A one-dimensional cluster A₄B with contact forces

The real line holds four bosons A of mass 1 and one particle B of mass 5. H = Σpᵢ²/2mᵢ + Σgᵢⱼδ(xᵢ − xⱼ) over ten pairs (ħ = 1), where g(AA) = −1 and g(AB) = −1. Is A₄B stable, and where is the bottom E of its spectrum?

Decimal bounds, including those on the margin of stability, are rounded outwards (lower ones down, upper ones up). Percentages come from the printed bounds.

A pair of reduced mass μ has the cusp exp(−κ|x|), with κ = −μg: κ(AA) = 1 × 1/2 = 1/2 and κ(AB) = 1 × 5/6 = 5/6. So A₂ is bound at −½ × 1/2 × 1 = −1/4 and AB is bound at −½ × 5/6 × 1 = −5/12.

Hall–Post: the internal kinetic energy is the sum of the pairs' relative ones with weights (mᵢ + mⱼ)/9, and each weight divides that pair's energy. That gives E ≥ −6 × (1/4)/(2/9) − 4 × (5/12)/(2/3) = −37/4 = −9.2500.

Barta: E is at least the least Hψ/ψ of any positive ψ. The product ψ of the ten cusps cancels every δ, and decays in each gap at the rate a = Σκ of the pairs spanning it. With vᵢ = −∂ᵢ ln ψ/mᵢ, the three orderings up to reflection have
ordering | a | v | Hψ/ψ = −Σ½mv² | probability
AAAAB | 7/3, 11/3, 4, 10/3 | −7/3, −4/3, −1/3, 2/3, 2/3 | −49/18 − 8/9 − 1/18 − 2/9 − 10/9 = −5 | 77/247
AAABA | 7/3, 11/3, 4, 7/3 | −7/3, −4/3, −1/3, 1/3, 7/3 | −49/18 − 8/9 − 1/18 − 5/18 − 49/18 = −20/3 | 110/247
AABAA | 7/3, 11/3, 11/3, 7/3 | −7/3, −4/3, 0, 4/3, 7/3 | −49/18 − 8/9 − 8/9 − 49/18 = −65/9 | 60/247
The least value, in AABAA, proves E ≥ −65/9 ≥ −7.2223. The probabilities go as 1/Πa, halved for AABAA with no separate mirror image, and averaging gives E ≤ −245/39 ≤ −6.2820.

The v need not be a gradient. Squaring ∂ᵢ + mᵢvᵢ proves E ≥ −max Σ½mv² whenever the separation speeds of two neighbours, before and after their exchange, add up to at least −2g: 2 for AA and 2 for AB. The optimum rounds to this, with v reversed and negated in mirror images.
ordering | v | Σ½mv²
AAAAB | −2.53, −1.53, −0.53, 0.47, 0.83 | 6.34405
AAABA | −2.38, −1.38, −0.38, 0.41, 2.05 | 6.3781
AABAA | −2.21, −1.21, 0, 1.21, 2.21 | 6.3482
In AAABA, for instance, AA has 2 × 1 = 2, AB has 0.79 + 1.21 = 2 with AABAA and BA has 1.64 + 0.36 = 2 with AAAAB. Hence E ≥ −6.3781.

For an upper bound, let the rate in a gap depend freely on the two groups that it separates: a = 2.3 for A–A₃B, 3.8 for B–A₄, 3.7 for A₂–A₂B and 4.1 for AB–A₃.
ordering | probability | v | Σ½mv² | contacts Σga
AAAAB | 0.2803 | −2.3, −1.4, −0.4, 0.3, 0.76 | 5.194 | −2.3 − 3.7 − 4.1 − 3.8 = −13.9
AAABA | 0.4631 | −2.3, −1.4, −0.4, 0.36, 2.3 | 6.674 | −2.3 − 3.7 − 4.1 − 2.3 = −12.4
AABAA | 0.2566 | −2.3, −1.4, 0, 1.4, 2.3 | 7.250 | −2.3 − 3.7 − 3.7 − 2.3 = −12
The unrounded entries give E ≤ −6.3108, and sums of 3, 8 and 24 such functions, with identical particles told apart and then symmetrized, give −6.3265, −6.3362 and −6.3383 (8.3 s).

Against E ≤ −6.3383, relative gaps are 46% for Hall–Post, 14% for Barta and 0.37% for the unrounded v, whose bound is −6.3615 (10 ms). Uncertified, the optimum's multipliers (and the trial state) give probability 0.477 (0.469) to AAABA, 0.287 (0.273) to AABAA and 0.236 (0.258) to AAAAB, while ⟨δ⟩ is 1.14 (1.13) for AA and 1.47 (1.47) for AB.

The same bound on the fragments gives thresholds of at least −3.3481 for A + A₃B, −5/2 for B + A₄, at least −1.6997 for A₂ + A₂B and −17/12 for AB + A₃. So A₄B is stable, by at least 2.9902, or about 47% of |E|.